# Superexchange as a rigorous lower bound: 6 electrons in 5 orbitals of ethenethiol with its C2–S bond stretched to 2.50 Å

Ethenethiol (C₂H₄S, SMILES C=CS, with its heavy atoms numbered from the left), with its C2–S bond stretched from 1.75 to 2.50 Å. Bond lengths in Å: C1–C2 1.32. We keep 6 electrons in 5 atom-centred combinations of RHF/6-31G* orbitals, and freeze the other 26. They are 1 = sp(C2→S), 2 = p(S→C2), 3 = pz(C1), 4 = pz(C2), 5 = pz(S). Only the Coulomb integrals (pp|qq) and the larger exchange integrals (pq|pq) are kept, and the mean field of the others is included in h.

H = Σ h_pq E_pq + ½ Σ (pq|rs) (E_pq E_rs − δ_qr E_ps), where E_pq = a†_p↑ a_q↑ + a†_p↓ a_q↓. It is defined by these rounded integrals, in units of 5 millihartree, with h_pq = h_qp and (pq|rs) = (qp|rs) = (rs|pq). Any others are zero.
h11 = −406, h22 = −391, h33 = −298, h44 = −373, h55 = −367, h12 = −27, h34 = −30, h35 = 1, h45 = −6
(11|11) = 132, (11|22) = 58, (11|33) = 63, (11|44) = 111, (11|55) = 46, (22|22) = 98, (22|33) = 34, (22|44) = 48, (22|55) = 83, (33|33) = 122, (33|44) = 68, (33|55) = 30, (44|44) = 123, (44|55) = 40, (55|55) = 93
(14|14) = 8, (25|25) = 6

Proved bounds are rounded outwards, and the gaps between them come from the printed numbers. Means, estimates and other approximate numbers below are rounded one at a time, so a list of them can miss its exact total in the last digit, and one that shows as zero may just be small. The bounds and gains that are used to compare choices come from unrounded coefficients, so a proof with rounded ones can differ from them. Choices that are combined are tuned again together, so their gains do not simply add.

The aim is to bound the lowest energy E of 6 electrons from below, starting from the limit of weak hopping. Write n_p = E_pp, T_pq = E_pq + E_qp and S_p for the spin in orbital p, with numbers in place of subscripts, as in T12.

## Charges, spins and hops

An exchange integral K = (pq|pq) contributes −2K S_p·S_q − ½ K n_p n_q, and also moves a pair between the occupations (n_p, n_q) = (2, 0) and (0, 2) with the amplitude K. Adding K to the energy of each of those two makes that pair hopping a square. Dropping these squares leaves
H ≥ D − 27 T12 − 30 T34 + T35 − 6 T45 − 16 S1·S4 − 12 S2·S5,
where D depends only on the occupations. It is Σ h_pp n_p, plus (pp|pp) for each doubly occupied orbital, plus ((pp|qq) − ½ K) n_p n_q for each p < q, less K where they hold (2, 0) or (0, 2).

Writing the occupations of orbitals 1 to 5 in a row, D is lowest for 11112, where it is −1339. If the hops t T_pq between two singly occupied orbitals lead to occupations that are higher by Δ and Δ′, second-order perturbation theory lowers their singlet by J ≈ 2t²/Δ + 2t²/Δ′. That is Anderson's superexchange, which is an estimate and not a bound.

| hop | t | rise in D | estimated J |
| --- | --- | --- | --- |
| T12 | −27 | 73 (to 20112), 35 (to 02112) | 61.63 |
| T34 | −30 | 51 (to 11202), 58 (to 11022) | 66.33 |
| T35 | 1 | 97 (to 11211) | none |
| T45 | −6 | 91 (to 11121) | none |

## A trial state

H is small enough to diagonalize numerically, so we use the ground state to choose the total spin and up to six ways to pair the spins. Start from a spin state Φ with the occupations 11112, creating the electrons in the order of their orbitals. A bracket [pq] means that the spins of p and q are ↑↓ − ↓↑. Then mix in the hops, with amplitudes that are tuned between 0 and twice the estimate −t/Δ, and rounded:
Φ = 5[12][34] + [13][24]
X = 0.26 E12 + 0.49 E21 + 0.37 E34 + 0.4 E43 − 0.02 E35 + 0.08 E45
ψ = (1 + X + X²/2) Φ
Summing exactly over its determinants gives, for the main couplings and hops,
⟨S1·S2⟩ ≈ −0.56, ⟨S1·S4⟩ ≈ 0.05, ⟨S3·S4⟩ ≈ −0.56
⟨T12⟩ ≈ 1.61, ⟨T34⟩ ≈ 1.66
The hops contribute −94.108 to its energy and the rest of H −1315.565, both rounded up, so E ≤ −1409.67.

## Completing the square on each hop

When orbitals p and q hold two electrons, T_pq connects only their singlet |s⟩ to |20⟩ and |02⟩, each with the amplitude √2. For any α, α′ > 0 take the vectors x = α|20⟩ + √2 t|s⟩ and y = α′|02⟩ + √2 t|s⟩. The nonnegative operator xx†/α + yy†/α′ is then that part of t T_pq, plus α|20⟩⟨20| + α′|02⟩⟨02| + J|s⟩⟨s|. When they hold one or three electrons, T_pq has the eigenvalues ±1, so t T_pq + |t| ≥ 0. Altogether,
t T_pq ≥ −F(n_p, n_q) − J |s⟩⟨s|, with J = 2t²/α + 2t²/α′,
where F(2, 0) = α, F(0, 2) = α′, F = |t| when n_p + n_q is odd, and F = 0 otherwise. On singly occupied orbitals |s⟩⟨s| = ¼ − S_p·S_q.

A larger α gives a smaller J, but it is taken from the energy of the ionic occupations, which mustn't sink below the rest. So α can be about Δ, less |t| for each other hop that the transfer leaves with an odd number of electrons, plus the spin energy that the transfer destroys. Occupations with two transfers limit the sum of two α, and at a fixed sum, Σ t²/α is least with each α in proportion to |t|. These values were tuned numerically, and each J is rounded up. To allow for rounding, the tuning for a proof keeps 1.5 millihartree to spare on all the occupations but those of Φ.

| hop | Σ of the sizes of the other hops at its ends | α | α′ | J |
| --- | --- | --- | --- | --- |
| T12 | 0 | 79 | 60 | 42.76 |
| T34 | 7 | 89 | 80 | 42.73 |
| T35 | 36 | 38 | 0.99 | 2.08 |
| T45 | 31 | 131 | 3.8 | 19.5 |

A hop that has an odd number of electrons in 11112 itself would lose a whole |t| there. But its two values of F need only have a product of at least t², so move most of the cost to the other side:
T35: F(2, 1) = 16 and F(1, 2) = 0.07
T45: F(2, 1) = 19 and F(1, 2) = 1.9

Now H is at least D − Σ F plus spin terms. These are −J/4 for each hop whose orbitals are both singly occupied, and the Heisenberg model
42.76 S1·S2 − 16 S1·S4 − 12 S2·S5 + 42.73 S3·S4 + 2.08 S3·S5 + 19.5 S4·S5

## Bounding the spins

In 11112 only orbitals 1, 2, 3 and 4 have spins, so concentrate on the couplings among those, and bound each of the others by itself. Each S_p·S_q lies between −¾ and ¼, which gives about −68.12. But a spin can't satisfy all its couplings at once, so split the model into clusters and bound each whole. Three spins with the couplings a, b and c have their lowest doublet at −(a + b + c)/4 − ½ √(a² + b² + c² − ab − bc − ca), because adding (a + b + c)/4 leaves an operator whose square is constant on doublets. The formula for three spins also gives the lowest singlet of four spins, with a, b, c = J12 + J34, J13 + J24, J14 + J23 in terms of their couplings. Every level of four spins that isn't a singlet appears among the four states with one spin down.

- 42.76 S1·S2 − 16 S1·S4 + 42.73 S3·S4 has a, b, c = 85.49, 0, −16, so the lowest singlet is near −64.63, the lowest state with one spin down near −25.37 and the state with all spins up near 17.37. It is at least −64.63.

With −J/4 for each hop between lone spins, summed and rounded down, the spin terms in 11112 are at least −64.63 − 21.38 = −86.01.

## Checking the occupations

An empty or doubly occupied orbital has no spin, so it drops out of its clusters, and what is left of each is bounded in the same way, rounding down. What remains is a classical problem: to find the lowest total among the 45 ways to occupy the orbitals. The closest contenders are these.

| occupations | D − D(11112) | Σ F | spin terms, at least | total |
| --- | --- | --- | --- | --- |
| 11112 | 0 | 1.97 | −86.01 | −87.98 |
| 12111 | 5 | 27 | −65.25 | −87.25 |
| 02121 | 25 | 109 | −2.08 | −86.08 |
| 11202 | 51 | 92.8 | −42.76 | −84.56 |
| 12201 | 52 | 138 | 0 | −86 |
| 02022 | 55 | 140.99 | 0 | −85.99 |
| 20202 | 86 | 171.8 | 0 | −85.8 |
| 02220 | 144 | 229 | 0 | −85 |

The other 37 have totals of at least −78. Hence E ≥ −1339 − 87.98 = −1426.98.

The lower bound is at most 17.31 below the upper bound. Evaluating each nonnegative part in ψ shows where that slack lies.

| part | slack |
| --- | --- |
| the squares for T12 | 4.37 |
| the squares for T34 | 2.42 |
| the squares for the weaker hops | 1.28 |
| the squares for pair hopping | 0.71 |
| the bounds on the spin terms | 0.07 |
| occupations whose total isn't the lowest | 8.47 |
| rounding of the total and of the rows above | −0.01 |

## Letting α depend on the other orbitals

A transfer can cost much less once other electrons have moved, and a single α has to respect the cheapest case. The least rise in D for each of the main hops between lone spins, first from 11112 and then from any occupations with one electron at each of its ends, is: T12, 35 and −135; T34, 51 and 5.

The other orbitals' occupations commute with T_pq, so its squares may depend on them. When they differ from those in 11112, use other values β and β′ in place of α and α′. The singlet then costs 2t²/β + 2t²/β′, and any excess over J, rounded up, becomes F(1, 1).

With everything optimized again and nothing rounded, the bound would be about −1426.17 without any β. From there, using β for one hop would gain (computed, not proved): T12, 6.78; T34, 4.71. Doing it for all of these would gain 7.14. A hop can help with others though not alone, so start from all of them, and leave out each in turn, smallest gain first, if nine tenths of that total remains. Do it for T12.

| hop | α | α′ | J | β, β′ and F(1, 1) |
| --- | --- | --- | --- | --- |
| T12 | 107 | 69 | 34.76 | 84, 46, 14.3 |
| T34 | 75 | 87 | 44.69 | none |
| T35 | 44 | 1.3 | 1.59 | none |
| T45 | 133 | 6.4 | 11.8 | none |

T35: F(2, 1) = 23 and F(1, 2) = 0.05
T45: F(2, 1) = 27 and F(1, 2) = 1.34

The clusters become
- 34.76 S1·S2 − 16 S1·S4 + 44.69 S3·S4 has a, b, c = 79.45, 0, −16, so the lowest singlet is near −60.13, the lowest state with one spin down near −26.50 and the state with all spins up near 15.86. It is at least −60.14.

With −J/4 for each hop between lone spins, summed and rounded down, the spin terms in 11112 are at least −60.14 − 19.87 = −80.01.

| occupations | D − D(11112) | Σ F | spin terms, at least | total |
| --- | --- | --- | --- | --- |
| 11112 | 0 | 1.39 | −80.01 | −81.4 |
| 12111 | 5 | 27 | −58.99 | −80.99 |
| 02121 | 25 | 103 | −1.6 | −79.6 |
| 02112 | 35 | 70.39 | −44.7 | −80.09 |
| 11202 | 51 | 95.7 | −34.76 | −79.46 |
| 02022 | 55 | 134.3 | 0 | −79.3 |
| 11022 | 58 | 102.6 | −34.76 | −79.36 |
| 20112 | 73 | 108.39 | −44.7 | −80.09 |
| 20202 | 86 | 165.4 | 0 | −79.4 |
| 12120 | 111 | 191 | 0 | −80 |

The other 35 have totals of at least −79. Hence E ≥ −1339 − 81.4 = −1420.4.

The lower bound is at most 10.73 below the upper bound. Evaluating each nonnegative part in ψ shows where that slack lies.

| part | slack |
| --- | --- |
| the squares for T12 | 1.65 |
| the squares for T34 | 3.25 |
| the squares for the weaker hops | 1.19 |
| the squares for pair hopping | 0.71 |
| the bounds on the spin terms | 0.05 |
| occupations whose total isn't the lowest | 3.88 |

## Result

So −1420.40 ≤ E ≤ −1409.67 is proved for this Hamiltonian. The window is 10.73 wide (about 54 millihartree). Diagonalizing in floating point gives E ≈ −1413.02, which isn't part of the proof.

# The same method for 6 electrons in 5 orbitals of ethenethiol with its C2–S bond stretched to 4.50 Å

Ethenethiol (C₂H₄S, SMILES C=CS, with its heavy atoms numbered from the left), with its C2–S bond stretched from 1.75 to 4.50 Å. Bond lengths in Å: C1–C2 1.32. We keep 6 electrons in 5 atom-centred combinations of RHF/6-31G* orbitals, and freeze the other 26. They are 1 = p(C2→S), 2 = p(S→C2), 3 = pz(C1), 4 = pz(C2), 5 = pz(S). Only the Coulomb integrals (pp|qq) and the larger exchange integrals (pq|pq) are kept, and the mean field of the others is included in h.

H = Σ h_pq E_pq + ½ Σ (pq|rs) (E_pq E_rs − δ_qr E_ps), where E_pq = a†_p↑ a_q↑ + a†_p↓ a_q↓. It is defined by these rounded integrals, in units of 5 millihartree, with h_pq = h_qp and (pq|rs) = (qp|rs) = (rs|pq). Any others are zero.
h11 = −312, h22 = −317, h33 = −265, h44 = −309, h55 = −322, h12 = −12, h34 = −30
(11|11) = 120, (11|22) = 29, (11|33) = 65, (11|44) = 108, (11|55) = 25, (22|22) = 83, (22|33) = 23, (22|44) = 27, (22|55) = 78, (33|33) = 123, (33|44) = 68, (33|55) = 19, (44|44) = 124, (44|55) = 23, (55|55) = 92
(14|14) = 7

The aim is to bound the lowest energy E of 6 electrons from below, starting from the limit of weak hopping.

## Charges, spins and hops

An exchange integral K = (pq|pq) contributes −2K S_p·S_q − ½ K n_p n_q, and also moves a pair between the occupations (n_p, n_q) = (2, 0) and (0, 2) with the amplitude K. Adding K to the energy of each of those two makes that pair hopping a square. Dropping these squares leaves
H ≥ D − 12 T12 − 30 T34 − 14 S1·S4,
where D depends only on the occupations. It is Σ h_pp n_p, plus (pp|pp) for each doubly occupied orbital, plus ((pp|qq) − ½ K) n_p n_q for each p < q, less K where they hold (2, 0) or (0, 2).

Writing the occupations of orbitals 1 to 5 in a row, D is lowest for 11112, where it is −1148.5.

| hop | t | rise in D | estimated J |
| --- | --- | --- | --- |
| T12 | −12 | 109.5 (to 20112), 35.5 (to 02112) | 10.74 |
| T34 | −30 | 47.5 (to 11202), 63.5 (to 11022) | 66.24 |

## A trial state

H is small enough to diagonalize numerically, so we use the ground state to choose the total spin and up to six ways to pair the spins. Start from a spin state Φ with the occupations 11112, creating the electrons in the order of their orbitals. A bracket [pq] means that the spins of p and q are ↑↓ − ↓↑. Then mix in the hops, with amplitudes that are tuned between 0 and twice the estimate −t/Δ, and rounded:
Φ = 5[12][34] + [13][24]
X = 0.12 E12 + 0.31 E21 + 0.42 E34 + 0.39 E43
ψ = (1 + X + X²/2) Φ
Summing exactly over its determinants gives, for the main couplings and hops,
⟨S1·S2⟩ ≈ −0.65, ⟨S1·S4⟩ ≈ 0.06, ⟨S3·S4⟩ ≈ −0.54
⟨T12⟩ ≈ 1.18, ⟨T34⟩ ≈ 1.74
The hops contribute −66.45 to its energy and the rest of H −1129.13, both rounded up, so E ≤ −1195.58.

## Completing the square on each hop

These values were tuned numerically, and each J is rounded up.

| hop | Σ of the sizes of the other hops at its ends | α | α′ | J |
| --- | --- | --- | --- | --- |
| T12 | 0 | 79 | 33 | 12.38 |
| T34 | 0 | 90 | 78 | 43.08 |

Now H is at least D − Σ F plus spin terms. These are −J/4 for each hop whose orbitals are both singly occupied, and the Heisenberg model
12.38 S1·S2 − 14 S1·S4 + 43.08 S3·S4

## Bounding the spins

In 11112 only orbitals 1, 2, 3 and 4 have spins, so concentrate on the couplings among those, and bound each of the others by itself. Each S_p·S_q lies between −¾ and ¼, which gives about −45.10. But a spin can't satisfy all its couplings at once, so split the model into clusters and bound each whole.

- 12.38 S1·S2 − 14 S1·S4 + 43.08 S3·S4 has a, b, c = 55.46, 0, −14, so the lowest singlet is near −42.18, the lowest state with one spin down near −30.02 and the state with all spins up near 10.37. It is at least −42.18.

With −J/4 for each hop between lone spins, summed and rounded down, the spin terms in 11112 are at least −42.18 − 13.87 = −56.05.

## Checking the occupations

What remains is a classical problem: to find the lowest total among the 45 ways to occupy the orbitals. The closest contenders are these.

| occupations | D − D(11112) | Σ F | spin terms, at least | total |
| --- | --- | --- | --- | --- |
| 11112 | 0 | 0 | −56.05 | −56.05 |
| 11202 | 47.5 | 90 | −12.39 | −54.89 |
| 02022 | 56.5 | 111 | 0 | −54.5 |
| 20202 | 114.5 | 169 | 0 | −54.5 |

The other 41 have totals of at least −47.81. Hence E ≥ −1148.5 − 56.05 = −1204.55.

The lower bound is at most 8.97 below the upper bound.

| part | slack |
| --- | --- |
| the squares for T12 | 1.41 |
| the squares for T34 | 1.39 |
| the squares for pair hopping | 0.16 |
| the bounds on the spin terms | 0.02 |
| occupations whose total isn't the lowest | 5.99 |

## Letting α depend on the other orbitals

The least rise in D for each of the main hops between lone spins, first from 11112 and then from any occupations with one electron at each of its ends, is: T12, 35.5 and −197; T34, 47.5 and 5.

The other orbitals' occupations commute with T_pq, so its squares may depend on them. When they differ from those in 11112, use other values β and β′ in place of α and α′.

With everything optimized again and nothing rounded, the bound would be about −1204.05 without any β. From there, using β for one hop would gain (computed, not proved): T12, 3.69; T34, 5.10. Doing it for all of these would gain 6.09. A hop can help with others though not alone, so start from all of them, and leave out each in turn, smallest gain first, if nine tenths of that total remains. Do it for T12 and T34.

| hop | α | α′ | J | β, β′ and F(1, 1) |
| --- | --- | --- | --- | --- |
| T12 | 114 | 40 | 9.73 | 71, 34, 2.8 |
| T34 | 84 | 100 | 39.43 | 92, 71, 5.49 |

The clusters become
- 9.73 S1·S2 − 14 S1·S4 + 39.43 S3·S4 has a, b, c = 49.16, 0, −14, so the lowest singlet is near −37.52, the lowest state with one spin down near −27.99 and the state with all spins up near 8.79. It is at least −37.52.

With −J/4 for each hop between lone spins, summed and rounded down, the spin terms in 11112 are at least −37.52 − 12.29 = −49.81.

| occupations | D − D(11112) | Σ F | spin terms, at least | total |
| --- | --- | --- | --- | --- |
| 11112 | 0 | 0 | −49.81 | −49.81 |
| 12111 | 8 | 17.49 | −40.22 | −49.71 |
| 02121 | 20.5 | 64 | 0 | −43.5 |
| 02112 | 35.5 | 45.49 | −39.44 | −49.43 |
| 11202 | 47.5 | 86.8 | −9.74 | −49.04 |
| 12201 | 55.5 | 104 | 0 | −48.5 |
| 02022 | 56.5 | 105 | 0 | −48.5 |
| 11022 | 63.5 | 102.8 | −9.74 | −49.04 |
| 20112 | 109.5 | 119.49 | −39.44 | −49.43 |
| 20202 | 114.5 | 163 | 0 | −48.5 |

The other 35 have totals of at least −33.5. Hence E ≥ −1148.5 − 49.81 = −1198.31.

The lower bound is at most 2.73 below the upper bound.

| part | slack |
| --- | --- |
| the squares for T12 | 0.49 |
| the squares for T34 | 0.56 |
| the squares for pair hopping | 0.16 |
| the bounds on the spin terms | 0.01 |
| occupations whose total isn't the lowest | 1.52 |
| rounding of the total and of the rows above | −0.01 |

## Result

So −1198.31 ≤ E ≤ −1195.58 is proved for this Hamiltonian. The window is 2.73 wide (about 14 millihartree). Diagonalizing in floating point gives E ≈ −1196.57, which isn't part of the proof.

# The same method for 8 electrons in 6 orbitals of NF at 2.20 Å

NF, with its nuclei 2.20 Å apart along z. We keep 8 electrons in 6 atom-centred combinations of ROHF/cc-pVTZ orbitals of the triplet, and freeze the other 8. They are 1 = px(F), 2 = py(F), 3 = p(N→F), 4 = p(F→N), 5 = px(N), 6 = py(N). Only the Coulomb integrals (pp|qq) and the larger exchange integrals (pq|pq) are kept, and the mean field of the others is included in h.

H = Σ h_pq E_pq + ½ Σ (pq|rs) (E_pq E_rs − δ_qr E_ps), where E_pq = a†_p↑ a_q↑ + a†_p↓ a_q↓. It is defined by these rounded integrals, in units of 5 millihartree, with h_pq = h_qp and (pq|rs) = (qp|rs) = (rs|pq). Any others are zero.
h11 = −949, h22 = −949, h33 = −619, h44 = −954, h55 = −597, h66 = −597, h15 = −3, h26 = −3, h34 = −15
(11|11) = 178, (11|22) = 160, (11|33) = 51, (11|44) = 158, (11|55) = 46, (11|66) = 46, (22|22) = 178, (22|33) = 51, (22|44) = 158, (22|55) = 46, (22|66) = 46, (33|33) = 143, (33|44) = 58, (33|55) = 131, (33|66) = 131, (44|44) = 175, (44|55) = 50, (44|66) = 50, (55|55) = 151, (55|66) = 135, (66|66) = 151
(12|12) = 9, (14|14) = 9, (24|24) = 9, (35|35) = 7, (36|36) = 7, (56|56) = 8

The aim is to bound the lowest energy E of 8 electrons from below, starting from the limit of weak hopping.

## Charges, spins and hops

An exchange integral K = (pq|pq) contributes −2K S_p·S_q − ½ K n_p n_q, and also moves a pair between the occupations (n_p, n_q) = (2, 0) and (0, 2) with the amplitude K. Adding K to the energy of each of those two makes that pair hopping a square. Dropping these squares leaves
H ≥ D − 3 T15 − 3 T26 − 15 T34 − 18 S1·S2 − 18 S1·S4 − 18 S2·S4 − 14 S3·S5 − 14 S3·S6 − 16 S5·S6,
where D depends only on the occupations. It is Σ h_pp n_p, plus (pp|pp) for each doubly occupied orbital, plus ((pp|qq) − ½ K) n_p n_q for each p < q, less K where they hold (2, 0) or (0, 2).

Writing the occupations of orbitals 1 to 6 in a row, D is lowest for 221111, where it is −3855.

| hop | t | rise in D | estimated J |
| --- | --- | --- | --- |
| T15 | −3 | 164 (to 121121) | none |
| T26 | −3 | 164 (to 211112) | none |
| T34 | −15 | 147 (to 222011), 37 (to 220211) | 15.22 |

## A trial state

H is small enough to diagonalize numerically, so we use the ground state to choose the total spin and up to six ways to pair the spins. Start from a spin state Φ with the occupations 221111, creating the electrons in the order of their orbitals. A bracket [pq] means that the spins of p and q are ↑↓ − ↓↑, and any other lone spin is up. Then mix in the hops, with amplitudes that are tuned between 0 and twice the estimate −t/Δ, and rounded:
Φ = 5[34] − [35] − [36]
X = 0.02 E51 + 0.02 E62 + 0.09 E34 + 0.3 E43
ψ = (1 + X + X²/2) Φ
Summing exactly over its determinants gives, for the main couplings and hops,
⟨S3·S4⟩ ≈ −0.56, ⟨S3·S5⟩ ≈ 0.16, ⟨S3·S6⟩ ≈ 0.16, ⟨S5·S6⟩ ≈ 0.25
⟨T34⟩ ≈ 1.15
The hops contribute −17.45 to its energy and the rest of H −3856.91, both rounded up, so E ≤ −3874.36.

## Completing the square on each hop

These values were tuned numerically, and each J is rounded up.

| hop | Σ of the sizes of the other hops at its ends | α | α′ | J |
| --- | --- | --- | --- | --- |
| T15 | 0 | 11 | 24 | 2.39 |
| T26 | 0 | 11 | 24 | 2.39 |
| T34 | 0 | 167 | 31 | 17.22 |

A hop that has an odd number of electrons in 221111 itself would lose a whole |t| there. But its two values of F need only have a product of at least t², so move most of the cost to the other side:
T15: F(1, 2) = 7.4 and F(2, 1) = 1.22
T26: F(1, 2) = 7.4 and F(2, 1) = 1.22

Now H is at least D − Σ F plus spin terms. These are −J/4 for each hop whose orbitals are both singly occupied, and the Heisenberg model
−18 S1·S2 − 18 S1·S4 + 2.39 S1·S5 − 18 S2·S4 + 2.39 S2·S6 + 17.22 S3·S4 − 14 S3·S5 − 14 S3·S6 − 16 S5·S6

## Bounding the spins

In 221111 only orbitals 3, 4, 5 and 6 have spins, so concentrate on the couplings among those, and bound each of the others by itself. Each S_p·S_q lies between −¾ and ¼, which gives about −23.92. But a spin can't satisfy all its couplings at once, so split the model into clusters and bound each whole.

- 17.22 S3·S4 − 14 S3·S5 − 14 S3·S6 − 16 S5·S6 has a, b, c = 1.22, −14, −14, so the lowest singlet is near −0.92, the lowest state with one spin down near −20.45 and the state with all spins up near −6.70. It is at least −20.45.

With −J/4 for each hop between lone spins, summed and rounded down, the spin terms in 221111 are at least −20.45 − 4.31 = −24.76.

## Checking the occupations

What remains is a classical problem: to find the lowest total among the 90 ways to occupy the orbitals. The closest contenders are these.

| occupations | D − D(221111) | Σ F | spin terms, at least | total |
| --- | --- | --- | --- | --- |
| 221111 | 0 | 2.44 | −24.76 | −27.2 |
| 211211 and one more with the same numbers | 3 | 16.22 | −13.4 | −26.62 |
| 210221 and one more with the same numbers | 14 | 31 | −2.4 | −19.4 |
| 210212 and one more with the same numbers | 14 | 39.62 | 0 | −25.62 |
| 222011 | 147 | 169.44 | −4 | −26.44 |
| 222020 and one more with the same numbers | 152 | 178 | 0 | −26 |

The other 80 have totals of at least −18.4. Hence E ≥ −3855 − 27.2 = −3882.2.

The lower bound is at most 7.84 below the upper bound.

| part | slack |
| --- | --- |
| the squares for T34 | 1.92 |
| the squares for the weaker hops | 2.21 |
| the squares for pair hopping | 0.20 |
| the bounds on the spin terms | 0.02 |
| occupations whose total isn't the lowest | 3.47 |
| rounding of the total and of the rows above | 0.02 |

## Letting α depend on the other orbitals

The least rise in D for each of the main hops between lone spins, first from 221111 and then from any occupations with one electron at each of its ends, is: T34, 37 and −346.

The other orbitals' occupations commute with T_pq, so its squares may depend on them. When they differ from those in 221111, use other values β and β′ in place of α and α′.

With everything optimized again and nothing rounded, the bound would be about −3881.73 without any β. From there, using β for one hop would gain (computed, not proved): T34, 1.55. Do it for T34.

| hop | α | α′ | J | β, β′ and F(1, 1) |
| --- | --- | --- | --- | --- |
| T15 | 14 | 183 | 1.39 | none |
| T26 | 14 | 183 | 1.39 | none |
| T34 | 55 | 55 | 16.37 | 71, 27, 6.64 |

T15: F(1, 2) = 10 and F(2, 1) = 0.9
T26: F(1, 2) = 10 and F(2, 1) = 0.9

The clusters become
- 16.37 S3·S4 − 14 S3·S5 − 14 S3·S6 − 16 S5·S6 has a, b, c = 0.37, −14, −14, so the lowest singlet is near −0.28, the lowest state with one spin down near −19.91 and the state with all spins up near −6.91. It is at least −19.91.

With −J/4 for each hop between lone spins, summed and rounded down, the spin terms in 221111 are at least −19.91 − 4.1 = −24.01.

| occupations | D − D(221111) | Σ F | spin terms, at least | total |
| --- | --- | --- | --- | --- |
| 221111 | 0 | 1.8 | −24.01 | −25.81 |
| 211211 and one more with the same numbers | 3 | 15.9 | −12.4 | −25.3 |
| 222110 and one more with the same numbers | 11 | 29.9 | 0 | −18.9 |
| 221120 and one more with the same numbers | 12 | 20.64 | −16.38 | −25.02 |
| 210212 and one more with the same numbers | 14 | 37.9 | 0 | −23.9 |
| 211202 and one more with the same numbers | 15 | 39 | 0 | −24 |
| 220211 | 37 | 56.8 | −4 | −23.8 |
| 202202 and one more with the same numbers | 175 | 197 | 0 | −22 |
| 201212 and one more with the same numbers | 177.5 | 198.9 | −3.5 | −24.9 |
| 200222 and one more with the same numbers | 190 | 210 | 0 | −20 |

The other 72 have totals of at least −14.4. Hence E ≥ −3855 − 25.81 = −3880.81.

The lower bound is at most 6.45 below the upper bound.

| part | slack |
| --- | --- |
| the squares for T34 | 3.01 |
| the squares for the weaker hops | 1.58 |
| the squares for pair hopping | 0.20 |
| the bounds on the spin terms | 0.04 |
| occupations whose total isn't the lowest | 1.62 |

## Result

So −3880.81 ≤ E ≤ −3874.36 is proved for this Hamiltonian. The window is 6.45 wide (about 32 millihartree). Diagonalizing in floating point gives E ≈ −3874.63, which isn't part of the proof.